A bulk donor with uniaxial chiral spin–orbit coupling, in a Zeeman field

In effective atomic units, H = ½p² + 0.4(σ_xp_x + σ_yp_y) + ½σ_zp_z − ½σ_z − 1/r, with Pauli matrices σ. Enclose E, the lowest level with J_z = L_z + σ_z/2 = −3/2, in the 3D continuum.

Bounds are rounded outwards (lower ones down, upper ones up). Gaps and percentages come from the printed numbers.

Without the attraction, H₀ has the lowest band ½p² − √((0.4p_x)² + (0.4p_y)² + (½p_z − 0.5)²). At its minimum the spin lies along the field, and the energy is E₀ = −0.5²/2 − 0.5 = −0.625.

Absorbing the coupling into a matrix gauge field costs at most (0.16 + 0.16 + 0.25)/2, so the diamagnetic inequality gives E ≥ −0.5 − 0.285 − 0.5 = −1.285. Giving 0.245p² to the attraction puts its lowest level in this sector, n = 2, at −0.125/0.49. Then the band of H₀ − 0.245p² starts at −0.5²/1.02 − 0.5 = −38/51. Together, E ≥ −1.00021. From above, the trial function r e^(−λr) with nℓ, m, spin = 2p, −1, ↓ has ⟨H⟩ = 0.5λ² − 0.5λ + 0.5, and λ = 0.5 gives E ≤ 0.375.

To prove E ≥ ε, show that H − ε has no negative eigenvalue. For a share t of the kinetic energy, write H − ε = [t(p² + λ²)/2 − 1/r] + W. The bracket is diagonal in the Sturmians, which are Coulomb functions with the common exponent λ and ⟨1/r⟩ = 1, here times i^ℓ. Its entries are tλn − 1, with n = radial nodes + ℓ + 1, so only the first few are negative. If W ≥ 0, then W ≥ WP(PWP)⁻¹PW for any projector P (Aronszajn), and with P on a few Sturmians that leaves a finite matrix. For one function φ, with w = ⟨s, Wφ⟩ on each Sturmian s, the determinant changes sign, so that one negative eigenvalue is lifted, if ⟨φ, Wφ⟩ + Σw²/(tλn − 1) < 0. Sturmians left out of a table have w = 0.

Take t = 0.4, λ = 0.9 and ε = −0.88. Then the band of H₀ − 0.2p² starts at −0.5²/1.2 − 0.5 = −17/24. That is at least ε + tλ²/2 = −0.718, so W ≥ 0. For the single Sturmian φ with nℓ, m, spin = 2p, −1, ↓,
  Wφ = [1.08/r + 0.475 + 0.4(σ_xp_x + σ_yp_y) + ½σ_zp_z − ½σ_z]φ.
The table has each operator's element between s and φ at λ = 1. By scaling, w is their sum with the weights 0.475/0.9 ≈ 0.52778, 0.4, 0.5 and −0.5/0.9 ≈ −0.55556, plus 1.08 for s = φ.
s (nℓ, m, spin) | overlap | σ_xp_x + σ_yp_y | σ_zp_z | σ_z | w | tλn − 1 | w²/(tλn − 1)
2p, −1, ↓ | 2 | 0 | 0 | −2 | 3.247 | −0.28 | −37.65
3p, −1, ↓ | −1 | 0 | 0 | 1 | −1.083 | 0.08 | 14.66
3d, −1, ↓ | 0 | 0 | −1 | 0 | −0.5000 | 0.08 | 3.125
3d, −2, ↑ | 0 | 2 | 0 | 0 | 0.8000 | 0.08 | 8.000
The last column and ⟨φ, Wφ⟩ = 3.247 add up to −8.6 < 0. That lifts the bracket's only negative entry, so E ≥ −0.88.

Now P takes all Sturmians with n ≤ N. The upper bound is Rayleigh–Ritz's in the same shells, with its own λ, and both are checked in interval arithmetic.
N | functions | λ | t | lower | upper | gap/binding | seconds, given λ
2 | 1 | 0.85 | 0.42 | −0.87 | 0.4 | 18 | 0.009
3 | 4 | 0.8 | 0.34 | −0.80 | −0.57 | 3.3 | 0.009
4 | 9 | 0.8 | 0.28 | −0.764 | −0.640 | 1.8 | 0.01
6 | 25 | 0.8 | 0.21 | −0.726 | −0.682 | 0.64 | 0.01
8 | 49 | 0.6 | 0.227 | −0.7027 | −0.6915 | 0.16 | 0.02
11 | 100 | 0.6 | 0.205 | −0.69435 | −0.69377 | 0.0084 | 0.03
15 | 196 | 0.6 | 0.2 | −0.6939384 | −0.6939319 | 9.4e-5 | 0.04
21 | 400 | 0.6 | 0.2 | −0.6939343969 | −0.6939343924 | 6.5e-8 | 0.2
The binding energy obeys 0.0689343924 ≤ E₀ − E ≤ 0.0689343969, and relative gaps use its lower end. The earlier lower bounds fall short of the best upper one by 857% (diamagnetic inequality), 444% (shared kinetic energy) and 270% (one-function projection).

Perturbation theory from −1/8 adds 0.5 at first order, and −0.445 (ℓ = 2) at second order. Its total, −0.070, is above the best upper bound by 905% of the binding energy.

Keeping only the lowest angular momenta, at N = 15 and the same λ, with t searched afresh:
max ℓ | its weight in ψ at N = 21 (uncertified) | lower | upper
1 | 0.0052 | −0.90 | 0.4
2 | 0.1573 | −0.81 | −0.57
3 | 0.2697 | −0.766 | −0.642
4 | 0.2473 | −0.741 | −0.670
5 | 0.1636 | −0.725 | −0.683

The best Ritz function's moments (uncertified), with the first trial's in brackets, are ⟨1/r⟩ ≈ 0.140 (0.250), ⟨r⟩ ≈ 8.42 (5.00), ⟨σ_xp_x + σ_yp_y⟩ ≈ −0.0833 (0), ⟨σ_zp_z⟩ ≈ −0.478 (0) and ⟨σ_z⟩ ≈ 0.976 (−1.00).

Other levels, bounded the same way:
sector | level | lower | upper | level − E ≥ | ≤
J_z = 1/2 | 1 | −1.174706 | −1.174699 | −0.480772 | −0.480764
J_z = −1/2 | 1 | −0.788539 | −0.788537 | −0.094605 | −0.094602
J_z = 3/2 | 1 | −0.773167 | −0.773166 | −0.079233 | −0.079231

The sector's lowest level of H + gσ_z is concave in g, and its slope is the mean ⟨σ_z⟩. So the chords between lower bounds at ±g and E ≤ −0.6939343924 enclose that mean.
g | lower at g | lower at −g | mean ≥ | ≤
0.1 | −0.5968508243 | −0.7919148351 | 0.9708 | 0.9799
0.01 | −0.6841772958 | −0.7037001554 | 0.97570 | 0.97658
0.002 | −0.6919822687 | −0.6958868714 | 0.97606 | 0.97624